Second-order bounds on the quadrupole moment Θ_zz of SBr

SBr has a bond of 2.15 Å, with z pointing from S to Br. Ĥ is the Coulomb Hamiltonian of 9 electrons (42 more are frozen) in 8 orbitals: 12σ² 5π⁴ 6π³ of Hartree–Fock (ROHF) in cc-pVTZ, and the 3 virtual combinations with the largest summed exchange integrals with them. Its rounded integrals define a finite-basis problem, not the continuum one. Energies are in Eh, with totals counted from E(ROHF) = −2969.983 Eh. The spin-averaged Fock levels are 12σ −0.518 (53% on Br), 5π −0.494/−0.471, 6π −0.370/−0.223, 13σ 0.255 (57% on S) and 2δ 0.811. Percentages are uncertified weights of orbitals on atoms and, below, of vectors in excitations i → a of the ROHF determinant (only the largest are listed).

ψ is the lowest of 588 ²B₂ states (in C₂v), and A is the quadrupole moment Θ_zz, ½Σq(3z² − r²) over all charges q, about the centre of nuclear charge (in ea₀²). Operators are projected on these states. Enclose ⟨A⟩ in ψ with a width quadratic in the error of the trial states φ: configuration interaction truncated by excitation rank. A sharp floor under the second level may be used. Bounds are rounded outwards. Widths are taken from the printed bounds; other table entries, intermediate steps and diagnostics use unrounded values.

As exceptions, shares of the width and ratios quoted in the text come from the printed numbers. The bound s on the sine of φ's angle to ψ is rounded up.

The one-electron matrix of A has the rounded eigenvalues −9.33, −7.08, −7.03, −6.96, −6.91, −3.85, −0.56, −0.46, and the nuclei and frozen electrons add 40.21. Filling the unrounded ones from either end with 5 up spins and 4 down spins gives A₋ = −27.6 ≤ A ≤ A₊ = 9.7. The second ²B₂ level (89% 5π → 6π), rounded down, is β = 0.140. A verified Cholesky factorization of Ĥ − β plus a rank-one term proves that only ψ lies below it (this step needs the whole matrix, and is not timed below). Let E and a be the means in φ, r = (Ĥ − E)φ, σ = ‖r‖ and f = (A − a)φ. By Temple and Eckart, the sine of φ's angle to ψ is at most s = σ/√(σ² + (β − E)²).

For x ⊥ φ, subtracting [Ĥ, |x⟩⟨φ| − |φ⟩⟨x|] from A leaves ⟨A⟩ unchanged since ψ is an eigenstate (the hypervirial theorem). In φ, the mean becomes a′ = a − 2⟨r, x⟩ and the spread ρ = ‖f − Kx‖, where K is Ĥ − E projected off φ. Splitting ψ along and across φ then puts ⟨A⟩ between a′ ∓ 2sρ + s²(A∓ − a′ ∓ 2σ‖x‖), and solving Kx ≈ f removes the term linear in s.

CISDTQ has E = −0.0316 and σ = 0.003277, so s = 0.003277/√(0.003277² + 0.1716²) ≈ 0.0191. It has a = 2.3496, ‖f‖ = 3.417 and ⟨r, f⟩ = −5.82×10⁻⁵. On f, K has mean 0.60477 and root mean square 0.61767, so the best multiple is x = (0.60477/0.61767²) f = 1.59 f, with ρ = 3.417×√(1 − (0.60477/0.61767)²) ≈ 0.695. With x minimizing ρ among m vectors f, Kf, …:
m | ms | ρ | ‖x‖ | a′ | 2sρ | lower | upper
0 | – | 3.42 | 0 | 2.3496 | 0.131 | 2.20 | 2.49
1 | 2 | 0.695 | 5.42 | 2.3498 | 0.0265 | 2.312 | 2.379
2 | 5 | 0.433 | 5.66 | 2.3497 | 0.0165 | 2.322 | 2.369
4 | 9 | 0.301 | 5.84 | 2.3497 | 0.0115 | 2.327 | 2.364
8 | 12 | 0.0682 | 6.41 | 2.3497 | 0.00260 | 2.336 | 2.356
16 | 19 | 0.000475 | 6.46 | 2.3497 | 1.82×10⁻⁵ | 2.338 | 2.353
32 | 28 | 1.17×10⁻⁷ | 6.46 | 2.3497 | 4.46×10⁻⁹ | 2.338 | 2.353

At m = 16 the bounds are 2.3497 − 1.82×10⁻⁵ − 0.000365×(29.95 + 0.042) and 2.3497 + 1.82×10⁻⁵ + 0.000365×(7.35 + 0.042). The two terms in ρ are then 0.24% of the width, against 90% at m = 0. The last x is 61% 12σ → 13σ and 34% 5π → 6π, and its largest contributions to a′ − a are 6.4×10⁻⁵ (12σ² 5π 6π → 13σ² 2δ²), 5.7×10⁻⁵ (12σ² 5π² → 13σ² 2δ²) and 2.0×10⁻⁵ (12σ² 5π³ → 6π 13σ² 2δ²).

Diagonalization gives 2.34972, from which these errors are counted. Each row uses the first m within 15% of its best width, and the last column divides its width by 0.0779, the distance from ROHF's 2.4276 to the uncertified true 2.3497 (A₋ or A₊ marks a bound no better than that):
φ | dimension | σ | s | error of a | of the last a′ | width at m = 0 | m used | lower | upper | relative width
ROHF | 1 | 0.208 | 0.830 | 0.078 | −0.015 | 35 | 1 | −22 | A₊ | 410
CIS | 6 | 0.205 | 0.824 | 0.085 | −0.014 | 35 | 1 | −22 | A₊ | 410
CISD | 78 | 0.0392 | 0.224 | −0.012 | 0.00042 | 5.0 | 4 | 0.6 | 2.9 | 30
CISDT | 246 | 0.0276 | 0.159 | 0.0015 | −2.9×10⁻⁵ | 3.2 | 8 | 1.5 | 2.6 | 14
CISDTQ | 460 | 0.00328 | 0.0191 | −0.00014 | 3.0×10⁻⁶ | 0.29 | 16 | 2.338 | 2.353 | 0.19
CISDTQ5 | 568 | 0.000396 | 0.00231 | 3.0×10⁻⁶ | 3.2×10⁻⁸ | 0.033 | 16 | 2.34956 | 2.34977 | 0.0027

From CIS to CISDTQ5, s falls 360-fold, the plain width 1100-fold and the corrected one 150000-fold. The ROHF value, 2.427627, is first excluded by CISDTQ, and CISDTQ5 proves that correlation in this space lowers ⟨A⟩ by 0.07785 to 0.07807 ea₀². ⟨A⟩ is positive, as CISD is the first to prove. Of the uncertified shift, −0.0779, changes of occupation (chiefly 12σ −0.025, 5π −0.020, 13σ +0.027 and 2δ +0.017) supply −0.0873. The other 0.0094 is off-diagonal, A_pq times the density matrix, with its largest terms from 5π–6π (2×0.773×(−0.0762) ≈ −0.12), 12σ–13σ (2×2.58×0.0183 ≈ 0.094) and 5π–6π (2×2.71×0.00574 ≈ 0.031).

Changing S–Br from 2.15 Å, with new orbitals, CISDTQ5 gives:
S–Br | ROHF | range | s | m | ρ | a′ | lower | upper
2.50 Å | 4.146 | [−37, 11.4] | 0.00075 | 32 | 4.5×10⁻⁶ | 4.039936 | 4.039913 | 4.039941
2.90 Å | 5.795 | [−50.5, 14] | 0.0024 | 32 | 3.4×10⁻⁵ | 5.45264 | 5.45231 | 5.45269
3.40 Å | 7.423 | [−71.1, 18.5] | 0.0036 | 32 | 0.00018 | 6.3127 | 6.3117 | 6.3129

So ⟨A⟩ rises at each step from 2.15 Å to 3.40 Å.